Temple and Schur bounds for Ni₄ as a cubane

All 4 sites are Ni²⁺ (s = 1). H = Σ J Sᵢ·Sⱼ over 6 bonds (model values, cm⁻¹):
J = 16 on 1–4, 3–4
J = 12 on 1–2, 1–3, 2–4
J = 8 on 2–3
Bound E(S), the lowest energy of total spin S, and find the ground state's spin.

Bounds are rounded outwards (lower ones down, upper ones up), and the squared elements w and the terms of Schur's sum are rounded up. Errors and differences come from the printed numbers.

With S(…) summing spins, H is H₀ = 12 S₁·S₃ + 16 S(1,3)·S₄ + 12 S(1,3,4)·S₂ plus V = −4 S₂·S₃. If S(1,3) and S(1,3,4) have spins a and b, H₀ has Kambe's levels ε = −2 a(a+1) + 2 b(b+1) + 6 S(S+1) − 52. Also −4 S₂·S₃ ≥ −4×1×1 = −4.

By Weyl, a sector's nth level is at least its nth ε − 4; ρ is this bound for n = 2. Its first Kambe state has ⟨H⟩ = η ≥ E, where each bond of V adds J × projection factors × the dot product of the groups it joins. V's squared elements w to other states follow from 6j symbols, and only nonzero ones are listed. Temple gives E ≥ η − Σw/(ρ − η) if η < ρ. The Schur complement gives E ≥ L if L < ρ and Σ w/(ε − 4 − L) ≤ η − L.

S = 0, 3 multiplets: (a, b) = (2, 1) at ε = −60, (1, 1) at −52, (0, 1) at −48.
  η = −60 − 4×(3/4)×(−2) = −54, and ρ = −56.
  To (1, 1) at −52: w = 4²×5/12 < 6.667
  Temple fails, as η ≥ ρ.
  Schur: L = −57.77 works, as 6.667/1.77 ≤ 3.767 ≤ 3.77.

S = 1, 6 multiplets: (a, b) = (2, 1) at ε = −48, (1, 0) at −44, (1, 1) at −40, (2, 2) at −40, …
  η = −48 − 4×(3/4)×(−1) = −45, and ρ = −48.
  To (1, 0) at −44: w = 4²×5/9 < 8.889
  To (1, 1) at −40: w = 4²×5/48 < 1.667
  To (2, 2) at −40: w = 4²×3/16 = 3
  To (1, 2) at −32: w = 4²×1/144 < 0.1112
  Temple fails, as η ≥ ρ.
  Schur: L = −50.08 works, as 8.889/2.08 + 1.667/6.08 + 3/6.08 + 0.1112/14.08 ≤ 4.274 + 0.275 + 0.494 + 0.008 = 5.051 ≤ 5.08.

Diagonalization certifies −56.001 ≤ E(0) ≤ −55.999. Errors from that upper end, relative to η − E ≈ −54 + 55.999 = 1.999, with Schur and Ritz keeping the lowest Kambe states exactly:
  Weyl: ≥ −64 (400%)
  1 state: ≥ −57.77 (89%), ≤ −54 (100%)
  2 states: ≥ −56.81 (41%), ≤ −55.26 (37%)
With the true second level, about −52.000, in place of ρ, Temple's formula would give −54 − 6.667/2 ≈ −57.33, an error of 67%.

For other spins Weyl gives E(2) ≥ −28 from (2, 1), E(3) ≥ 16 from (2, 2), E(4) ≥ 76 from (2, 3). So S = 0 is lowest, by between −50.08 + 55.999 = 5.919 and −45 + 56.001 = 11.001 cm⁻¹.